Exactly solvable pieces for the SU(4) Heisenberg model on the maple-leaf lattice, J = (1, 1/2, 1/4)

SU(4) spins, each with four colours, sit on the infinite maple-leaf lattice (3⁴.6). Its 2D cell has six sites (A1 to A6), and A4(0,−1) is A4 shifted by (0,−1) cells. Each cell's 15 bonds form three symmetry classes:
class 1, J₁ = 1: A1–A2, A1–A5, A2–A5, A3–A4, A3–A6, A4–A6 (making triangles)
class 2, J₂ = 1/2: A1–A4(0,−1), A2–A6, A3–A5(−1,0) (making dimers)
class 3, J₃ = 1/4: A1–A3(1,0), A1–A6(0,−1), A2–A3, A2–A4(0,−1), A4–A5(−1,0), A5–A6 (making hexagons)
H = Σ J Pᵢⱼ counts each bond once, and Pᵢⱼ swaps two sites' colours. Bound the ground-state energy per site, e.

Decimal bounds are rounded outwards (lower ones down, upper ones up). Gaps and percentages come from the printed numbers.

Let pₖ be the mean of ⟨P⟩ over class k. The classes have 1, 1/2 and 1 bonds per site, so e = p₁ + (1/4)p₂ + (1/4)p₃. An operator inequality on a small piece, averaged over its symmetry copies, constrains p₁, p₂ and p₃ in any state. Minimizing e under such constraints gives a lower bound. A piece's sites are numbered as listed. The sum C of all swaps within a set equals Σ (column − row) over the boxes of its Young diagram, which has at most four rows, and subsets' diagrams combine by the Littlewood–Richardson rule. Diagrams are given by row lengths, in the order of the C terms.

Single bonds allow −1 ≤ p₁, p₂, p₃ ≤ 1, so e ≥ −3/2, with the optimum p = (−1, −1, −1).

Stars.
(a) On the four-arm star {A1, A2, A5, A3(1,0), A4(0,−1)}, P₁₂+P₁₃+P₁₄+P₁₅ = C(1…5) − C(2…5) has minimum −3, at [2,1³] [2,1,1] (C = −5, −2), and next −2, for example at [2,2,1] [2,2] (C = −2, 0). Its bonds 1–2, 1–3 (class 1), 1–5 (class 2) and 1–4 (class 3) give 2p₁ + p₂ + p₃ ≥ −3, which the last optimum's −4 violates.
By p₁ ≥ −1 and (a), e = (1/2)p₁ + (1/4)(2p₁ + p₂ + p₃) ≥ −1/2 − 3/4 = −5/4, now at p = (−1, −1, 0).

Simplices gain nothing, as p = (−1, −1, 0) still satisfies both inequalities kept for these pieces: p₁ + p₂ + p₃ ≥ −3, from equal weights on the triangle {A1, A5, A3(1,0)}; and 3p₁ ≥ −3, from equal weights on the triangle {A1, A2, A5}.

Complete multipartite pieces gain nothing, as p = (−1, −1, 0) still satisfies both inequalities kept for these pieces: 2p₁ + p₂ + p₃ ≥ −4, from equal weights on the square {A1, A2, A5, A4(0,−1)} (opposite corners first); and 2p₁ + 2p₃ ≥ −4, from equal weights on the square {A1, A4(1,0), A5, A3(1,0)} (opposite corners first).

Pieces with weighted inner bonds.
(b) On the triangle {A1, A2, A4(0,−1)}, 2(P₁₂+P₁₃) − P₂₃ = 2C(1…3) − 3C(2,3) has minimum −3, at [1³] [1,1] (C = −3, −1) and [2,1] [2] (C = 0, 1), and next 3, for example at [2,1] [1,1] (C = 0, −1). Its bonds 1–2 (class 1), 1–3 (class 2) and 2–3 (class 3), counted with their weights, give 2p₁ + 2p₂ − p₃ ≥ −3, which the last optimum's −4 violates.
The new optimum also rests on a piece of an earlier kind.
(c) On the five-arm star {A1, A2, A5, A3(1,0), A4(0,−1), A6(0,−1)}, P₁₂+P₁₃+P₁₄+P₁₅+P₁₆ = C(1…6) − C(2…6) has minimum −3, at [2,2,1,1] [2,2,1] (C = −5, −2) and [3,1³] [3,1,1] (C = −3, 0), and next −2, for example at [3,2,1] [3,2] (C = 0, 2). Its bonds 1–2, 1–3 (class 1), 1–5 (class 2) and 1–4, 1–6 (class 3) give 2p₁ + p₂ + 2p₃ ≥ −3, which the last optimum's −3 just meets.
By p₁ ≥ −1, (c) and (b), e = (3/5)p₁ + (3/20)(2p₁ + p₂ + 2p₃) + (1/20)(2p₁ + 2p₂ − p₃) ≥ −3/5 − 9/20 − 3/20 = −6/5, now at p = (−1, −3/5, −1/5).

Trial states give upper bounds.
A group of n sites, antisymmetrized in n colours, has P = −1 inside. Between groups of n and m sites with s colours in common, ⟨P⟩ = s/(nm).
Colour {A1, A2, A5} with 1,2,3 and {A3, A4, A6} with 1,2,4, and repeat in every cell. Then p₁ = −1, p₂ = 2/9 and p₃ = 2/9, so e ≤ −8/9 < −0.8888.
Random colours have e = 3/8, and the trial state gains 91/72 on that.

Each row keeps the pieces above it, except in the last column. Gaps run from the exact fractions above to the −8/9 of the trial state, relative to that gain.
pieces added | inequalities kept for these pieces (the strongest for each left side) | e ≥ | gap | e ≥ from these and single bonds
single bonds | 6 | −1.5000 | 48% | −1.5000
stars | 13 | −1.2500 | 29% | −1.2500
simplices | 2 | −1.2500 | 29% | −1.5000
complete multipartite pieces | 2 | −1.2500 | 29% | −1.5000
pieces with weighted inner bonds | 62 | −1.2000 | 25% | −1.5000
Of the inequalities kept in all rows together, 72 aren't printed above, as no bound in the table needs them.

So −1.2000 ≤ e ≤ −0.8888. The trial state leaves slack 0 in p₁ ≥ −1, 5/3 in (c) and 11/9 in (b). Multiplied by 3/5, 3/20 and 1/20, that is 0%, 80% and 20% of the gap of 14/45. With e ≤ −8/9, single bonds and the lettered inequalities force p₁ ≤ −0.518; p₃ ≤ 0.630. Separable pairs have p₁ ≥ 0, so there are entangled bonds in class 1.

Varying J₃ alone also uses:
  2p₁ + 2p₃ ≥ −3, from equal weights on the four-arm star {A1, A2, A5, A3(1,0), A6(0,−1)}
The bound is then a broken line:
J₃ | optimal p | e ≥
0 to 1/2 | (−1, −3/5, −1/5) | −23/20 − (1/5)J₃
1/2 to 1 | (−1, 0, −1/2) | −1 − (1/2)J₃
1 to 2 | (−1/2, 0, −1) | −1/2 − J₃